Eight pairs in 16 levels with a shell gap, with a coupling of finite range in energy

A grain has 16 twofold levels at ε₁, …, ε₁₆ = 0, 1, 2, 3, 4, 5, 6, 7, 10, 11, 12, 13, 14, 15, 16, 17. With b_i† creating a pair in level i and n_i = b_i†b_i = 0 or 1, H = Σ 2ε_i n_i − Σ G_ij b_i†b_j, where G_ij = 1 for |i − j| ≤ 3 and 0 beyond. Bound the lowest energy E of 16 electrons that are all paired (12,870 states).

Bounds are rounded outwards (lower ones down, upper ones up). Gaps come from the printed numbers.

The best single filling of eight levels gives E ≤ 56 − 8 = 48. Second-order perturbation theory lowers that by 1²/6 + 1²/8 + 1²/8 + 1²/10 + … (6 terms) ≈ 0.717, to 47.283, which the bounds below show to be over E. ⟨H⟩ is linear in the positive matrix P_ij = ⟨b_i†b_j⟩ of trace 8, and a single pair's energies are ≥ −2.28, 0.90, 2.94, 4.95, …, so E ≥ 8·(−2.28) = −18.24. Yang's cap of 8·9/16 = 9/2 on P's eigenvalues gives E ≥ (9/2)·(−2.28) + (7/2)·0.90 ≥ −7.11.

Projected BCS gives E ≤ 46.920 and diagonalization gives E ≤ 46.855, a gain of 1.145 on the single filling, and gaps are shares of that. Minimizing ⟨H⟩ under more and more conditions that every state obeys (⪰ 0 marks a Gram matrix) gives lower bounds:
(1) P ⪰ 0, ⟨n_i⟩ ≤ 1 and Σ⟨n_i⟩ = 8 (136 moments, 50 ms): E ≥ 10.423, gap 3182%. This optimum has |P(1,2)| = 1.00, above √((1 − ⟨n₁⟩)(1 − ⟨n₂⟩)) = √((1 − 1.00)(1 − 1.00)), which (2) forbids.
(2) Holes, ⟨b_i b_j†⟩ ⪰ 0 (136 moments, 50 ms): E ≥ 46.607, gap 22%.
(3) Positive density matrices for all 120 sets of two levels (256 moments, 0.3 s): E ≥ 46.607, no gain to these digits.
(4) ⟨n_i n_j⟩ ⪰ 0 and Σ_j ⟨n_i n_j⟩ = 8⟨n_i⟩ (256 moments, 0.4 s): E ≥ 46.768, gap 7.6%. This optimum violates (5), with the eigenvalue −0.0057 at k = 7.
(5) The 32 matrices ⟨m b_i†b_j + (1 − m) b_j b_i†⟩ ⪰ 0, with m = n_k or 1 − n_k and i, j ≠ k (256 moments, 0.6 s): E ≥ 46.774, gap 7.1%.
(6) Both halves of (5) separately, with Σ_(k≠i,j) ⟨n_k b_i†b_j⟩ = 7 P_ij for i ≠ j (1,936 moments, 5 s): E ≥ 46.799, gap 4.9%.
At (5), dropping (2) gives 46.773, (3) gives 46.607 and (4) gives 46.736.

Some of the moments at some of these optima (uncertified), beside the trial states':
optimum | (1) | (2) | (4) | (6) | projected BCS | diagonalization
⟨n₁⟩ | 1.00 | 1.00 | 1.00 | 1.00 | 1.00 | 1.00
⟨n₅⟩ | 1.00 | 0.99 | 0.99 | 0.99 | 0.99 | 0.99
⟨n₆⟩ | 1.00 | 0.95 | 0.97 | 0.97 | 0.98 | 0.97
⟨n₇⟩ | 1.00 | 0.88 | 0.93 | 0.93 | 0.94 | 0.94
⟨n₈⟩ | 0.84 | 0.80 | 0.88 | 0.88 | 0.88 | 0.88
⟨n₉⟩ | 0.11 | 0.20 | 0.12 | 0.12 | 0.12 | 0.12
⟨n₁₀⟩ | 0.04 | 0.12 | 0.07 | 0.07 | 0.06 | 0.06
⟨n₁₁⟩ | 0.01 | 0.05 | 0.03 | 0.03 | 0.02 | 0.03
⟨n₁₂⟩ | 0.002 | 0.01 | 0.01 | 0.01 | 0.01 | 0.01
P(8,1) | 0.92 | 0.003 | 0.001 | 0.001 | 0.001 | 0.001
P(8,7) | 0.92 | 0.15 | 0.08 | 0.08 | 0.08 | 0.08
P(8,9) | 0.30 | 0.33 | 0.21 | 0.22 | 0.24 | 0.22
P(8,10) | 0.18 | 0.26 | 0.20 | 0.19 | 0.17 | 0.18
P(8,16) | 0.001 | 0.005 | 0.003 | 0.003 | 0.002 | 0.003
P's top eigenvalue | 8.00 | 1.48 | 1.26 | 1.25 | 1.23 | 1.23

In all, E is 46.799 to 46.855, with the lower bound from step (6), whose own certificate isn't printed. Other sectors are bounded by separate runs of step (6) and of the trial states. A single electron added to level 9 blocks it and brings ε = 10, for an energy of 57.587 to 57.590, while 8 pairs have 46.799 to 46.855 and 9 have 64.866 to 64.911. The first minus the mean of the other two, an odd–even difference, is 1.704 to 1.758, so an unpaired electron in this level costs energy.